Landau levels with both Rashba and Dresselhaus coupling

An electron in the continuum plane has H = ½π² + 0.6(σ_xπ_y − σ_yπ_x) + 0.1(σ_xπ_x − σ_yπ_y) + σ_z, with π = p + (−y, x) for a field B = 2, Pauli matrices σ and ħ = m = e = 1. With n the Landau index, the parity (−1)ⁿσ_z is conserved. Enclose E, the lowest Landau level of parity −1.

Bounds, including intermediate ones, are rounded outwards (lower ones down, upper ones up). Relative gaps and percentages come from the printed numbers.

The state (n, σ_z) has energy 2(n + ½) + σ_z. The Rashba term joins (n, ↑) to (n + 1, ↓), with the squared element 2·2·0.6²(n + 1) = 1.44(n + 1). The Dresselhaus term joins (n, ↓) to (n + 1, ↑), with 0.04(n + 1). The sector is a chain with energies aᵢ and bonds bᵢ from i to i + 1:
i | n, spin | aᵢ | bᵢ²
0 | 0, ↓ | 0 | 0.04
1 | 1, ↑ | 4 | 2.88
2 | 2, ↓ | 4 | 0.12
3 | 3, ↑ | 8 | 5.76
4 | 4, ↓ | 8 | 0.2
5 | 5, ↑ | 12 | 8.64
6 | 6, ↓ | 12 | 0.28

Completing the square on the lowering operator leaves 1 + 1 − 0.72 = 1.28 for ↑ and 1 − 1 − 0.02 = −0.02 for ↓, so H ≥ −0.02.

Cutting the chain gives upper bounds. For lower bounds, Cauchy–Schwarz trades each bond b of the tail for shifts −w and −b²/w of its two sites. If the tail then stays above ε, there are at most as many levels below ε as negative pivots dᵢ = aᵢ − ε − bᵢ²/dᵢ₊₁.

Keep 3 sites, with w alternating between 0.02 and 0.73 from b₂ on. Site 3 becomes 8 − 0.73 − 0.12/0.02 ≥ 1.270000, and site 4 becomes 8 − 0.02 − 5.76/0.73 ≥ 0.089589. Every two sites these rise by 0 and 0.055. At ε = −0.012156:
  d₂ = 4.012156 − 0.02 ≈ 3.992156
  d₁ = 4.012156 − 2.88/3.992156 ≈ 3.290741
  d₀ = 0.012156 − 0.04/3.290741 ≈ 0.00000068
With no negative pivots, E ≥ −0.012156. The plain cut at ε = −0.012142 has
  d₂ = 4.012142
  d₁ = 4.012142 − 2.88/4.012142 ≈ 3.294321
  d₀ = 0.012142 − 0.04/3.294321 ≈ −0.00000011
With one negative pivot, E ≤ −0.012142.

Keep 5 sites, with w alternating between 0.02 and 0.73 from b₄ on. Site 5 becomes 12 − 0.73 − 0.2/0.02 ≥ 1.2700000000, and site 6 becomes 12 − 0.02 − 8.64/0.73 ≥ 0.1443835616. Every two sites these rise by 0 and 0.055. At ε = −0.0121529672:
  d₄ = 8.0121529672 − 0.02 ≈ 7.992153
  d₃ = 8.0121529672 − 5.76/7.992153 ≈ 7.29144604
  d₂ = 4.0121529672 − 0.12/7.29144604 ≈ 3.9956953264
  d₁ = 4.0121529672 − 2.88/3.9956953264 ≈ 3.2913772912
  d₀ = 0.0121529672 − 0.04/3.2913772912 ≈ 0.000000000080
With no negative pivots, E ≥ −0.0121529672. The plain cut at ε = −0.0121529644 has
  d₄ = 8.0121529644
  d₃ = 8.0121529644 − 5.76/8.01215296 ≈ 7.29324507
  d₂ = 4.0121529644 − 0.12/7.29324507 ≈ 3.9956993832
  d₁ = 4.0121529644 − 2.88/3.9956993832 ≈ 3.2913780202
  d₀ = 0.0121529644 − 0.04/3.2913780202 ≈ −0.000000000028
With one negative pivot, E ≤ −0.0121529644.

In exact arithmetic, with gaps relative to the cyclotron energy 2:
sites | first w | lower | upper | relative gap | seconds
1 | 0.02 | −0.021 | 0.001 | 0.011 | 0.03
2 | 0.73 | −0.0122 | −0.0099 | 0.0012 | 0.04
3 | 0.02 | −0.012156 | −0.012142 | 7.0e-6 | 0.04
4 | 0.73 | −0.01215299 | −0.01215198 | 5.1e-7 | 0.04
5 | 0.02 | −0.0121529672 | −0.0121529644 | 1.4e-9 | 0.04

The eigenstate's weights on sites 0 to 4 are about 0.9956, 0.0037, 6.6e-4, 1.5e-6 and 1.3e-7 (uncertified). They give ⟨σ_z⟩ ≈ −0.993. Second-order perturbation theory from site 0 gives 0 − 0.04/4 ≈ −0.01000, which is above the best upper bound by 0.11% of 2.

The first three levels of each parity:
parity | level | lower | upper
+1 | 1 | 0.79082 | 0.79083
+1 | 2 | 3.16937 | 3.16938
+1 | 3 | 3.93798 | 3.93799
−1 | 1 | −0.01216 | −0.01215
−1 | 2 | 2.29870 | 2.29871
−1 | 3 | 5.46263 | 5.46264
The ground level has parity −1, and the first gap lies between 0.80297 and 0.80299, against 2 without spin–orbit coupling.